A moment bootstrap for the Hubbard model on the two-leg ladder at n = 1

Spin-½ electrons move on an infinite one-dimensional lattice with sites A and B in each cell. Each cell's bonds, with the far end's cell offset in brackets, are of two types:
  α (legs): A–A(1), B–B(1), with t = 1
  β (rungs): A–B, with t = 1.5
Each site has three bonds.

  H = −Σ_bonds t T_ij + Σ_sites (U/2) q_i²,

with T_ij = Σ_σ (c†_iσ c_jσ + h.c.) and q_i = n_i − 1. Here U = 12. There is n = 1 electron per site, and e is the ground-state energy per site. Which families of operators raise the lower bound on e most?

Bounds on e are rounded outwards (lower ones down, upper ones up). Gaps and percentages come from the rounded bounds.

For any operators O_a, the matrix ⟨O_a† O_b⟩ is positive semidefinite. The expectation values (moments) of a ground state averaged over the symmetries of H, particle–hole included, obey this. So the least energy of all symmetric moments that do, and that have the given density, is a lower bound, which a sum of squares certifies. Sites are named by position, so B1 is site B of cell 1. The equation of motion
  [c↑(A1), H] = −[c↑(A0) + c↑(A2)] + 12(n↓(A1) − ½) c↑(A1) − 1.5 c↑(B1)
suggests which O to try.

Positive density matrices on single bonds, kept throughout, give e ≥ −1.6098. At that optimum the amplitudes g = ⟨c†_i↑ c_j↑⟩ around a site have Σg² = 3 × 0.3796² ≈ 0.432, above Pauli's limit ⟨n↑⟩(1 − ⟨n↑⟩) = 0.500 × 0.500 ≈ 0.250. Operators are taken from windows: those of radius 0 to 4, counted in bonds, around the sites A0 A1 hold 2, 6, 10, 14 and 18 sites. Taking as O every c_i and c†_i in the largest window gives −1.3024. That optimum has Σg² = 3 × 0.237² ≈ 0.169. The site is empty, spin up, spin down or doubly occupied with probabilities 0.030, 0.470, 0.470 and 0.030, for which Cauchy–Schwarz allows 0.470(√0.030 + √0.030)² ≈ 0.056, so no state has these moments. Adding b_iσ = (2n_i,−σ − 1)c_iσ gives −0.5909. With windows of radius 0, 1, 2, 3 and 4 this bound is −1.6098, −0.6173, −0.5919, −0.5909 and −0.5909.

Upper bounds come from trial states. Uncorrelated sites, filled at random so as to minimize just the on-site terms, have energy 0. A Hartree–Fock state in a doubled cell (local spins up to 0.47, hardly any net spin) gives e ≤ −0.3430. Matrix-product states of bond dimension 16 and 40 give e ≤ −0.4383 and −0.4425. A gap is the distance from a lower bound to −0.4425, relative to the energy 0.4425 gained over the uncorrelated sites.

Each round now tries every remaining family and keeps the best. One-site operators fill the window of radius 3, and the others that of radius 2, which has 12 bonds. Here a pair i, j is a bond; a triple i, j, k is any three connected sites; l is two bonds from i; S is the spin. Adjoints and all spin components are included. The 4-site ρ is the density matrix of the sites A0 B0 A1 B1. A ground state also has ⟨[H, O]⟩ = 0, which is tried for number-conserving O of low degree whose equation needs no new moments. Trials above a size limit were skipped. Each entry is the rise of the rounded lower bound, in percent of the distance 0.1484 from −0.5909 to the upper bound, and 0 stands for anything under 0.05.
family | new moments at first | round 1 | round 2 | round 3 | round 4 | round 5 | round 6
{n_i, n_i², S_i, c†_i c_j} | 107 | 0 | 0 | 0.1 | 0.5 | not tried | not tried
{c_i c_i, c_i c_j} | 42 | 0 | 0 | 0 | 0.3 | 0.1 | 0.1
q_i c_j | 60 | 13.6 | 0.5 | 0.3 | not tried | not tried | not tried
S_i c_j | 80 | 77.3 | kept | kept | kept | kept | kept
c†_i c_j c_j | 59 | 2.8 | 0.2 | 0.1 | not tried | not tried | not tried
S_i S_j | 40 | 0 | 0 | 0 | 0 | not tried | not tried
q_i q_j | 16 | 0 | 0 | 0 | 0 | 0 | 0
{c†_i b_j, b†_i b_j} | 215 | 0 | 0 | 0 | not tried | not tried | not tried
q_i b_j | 60 | 13.0 | 0.1 | 0.3 | not tried | not tried | not tried
c†_i c_j c_k | 774 | 11.2 | 6.7 | 2.1 | kept | kept | kept
q_i q_j c_k | 314 | 0 | 0 | 0 | not tried | not tried | not tried
S_i c_l | 130 | 34.4 | 9.4 | kept | kept | kept | kept
4-site ρ | 160 | 9.3 | 2.6 | 0.1 | 0.5 | kept | kept
⟨[H, O]⟩ = 0 | 0 | no equations | no equations | no equations | 0.1 | 0.3 | kept
Most of what S_i c_l offered in round 1 is also supplied by S_i c_j. Most of what q_i c_j offered in round 1 is also supplied by S_i c_j.

In the ladder each row adds to those above it. The last columns are some uncertified means at one optimum. Sums and limits use their unrounded values.
added | moments | largest matrix | seconds for this solve alone | lower bound | gap | q_i² | T_ij on α | T_ij on β | S_i·S_j on α | S_i·S_j on β | Σg² | its Cauchy–Schwarz limit
bonds only | 13 | 4 | <0.1 | −1.6098 | 264% | 0.175 | 1.519 | 1.519 | −0.619 | −0.619 | 0.432 | 0.144
c_i | 21 | 18 | <0.1 | −1.3024 | 194% | 0.060 | 0.950 | 0.950 | −0.705 | −0.705 | 0.169 | 0.056
b_i | 37 | 36 | <0.1 | −0.5909 | 34% | 0.071 | 0.467 | 0.735 | −0.449 | −0.573 | 0.061 | 0.066
S_i c_j | 117 | 60 | <0.1 | −0.4762 | 7.6% | 0.067 | 0.344 | 0.714 | −0.259 | −0.544 | 0.047 | 0.063
S_i c_l | 296 | 88 | 0.2 | −0.4622 | 4.5% | 0.065 | 0.321 | 0.711 | −0.232 | −0.546 | 0.044 | 0.061
c†_i c_j c_k | 1452 | 208 | 5 | −0.4591 | 3.8% | 0.064 | 0.319 | 0.702 | −0.239 | −0.540 | 0.043 | 0.060
4-site ρ | 1570 | 208 | 6 | −0.4583 | 3.6% | 0.064 | 0.319 | 0.698 | −0.242 | −0.538 | 0.043 | 0.060
⟨[H, O]⟩ = 0 | 1570 | 208 | 7 | −0.4578 | 3.5% | 0.065 | 0.316 | 0.705 | −0.240 | −0.542 | 0.044 | 0.060
{c_i c_i, c_i c_j} | 1588 | 208 | 7 | −0.4576 | 3.4% | 0.065 | 0.316 | 0.707 | −0.240 | −0.541 | 0.044 | 0.061
A spin with three neighbours has Σ_j S_i·S_j ≥ −1.25. In the row 'b_i', a site holds a spin with probability 0.929, which allows −1.161, yet the sum is −1.472. The later rows respect this to 0.01.

From the bound −0.4576 after round 6, leaving out c_i costs 0.0324; S_i c_j costs 0.0294; b_i costs 0.0196; S_i c_l costs 0.0062; c†_i c_j c_k costs 0.0045; 4-site ρ costs 0.0006; ⟨[H, O]⟩ = 0 costs 0.0005; {c_i c_i, c_i c_j} costs 0.0002.

The gap 0.0151 of the best bound splits among the terms of H by the difference of their uncertified means:
term | coefficient per site | mean in the bound | in the best trial state | part of the gap
q_i² | 6 | 0.06487 | 0.06101 | −0.02316
T_ij on α bonds | −1 | 0.31622 | 0.24781 | 0.06841
T_ij on β bonds | −0.75 | 0.70742 | 0.74774 | −0.03024
These approximate parts add up to 0.01501.

Result: −0.4576 ≤ e ≤ −0.4425, a gap of 3.4%. The best mean-field energy found, −0.3430, is too high by 0.0995 to 0.1146.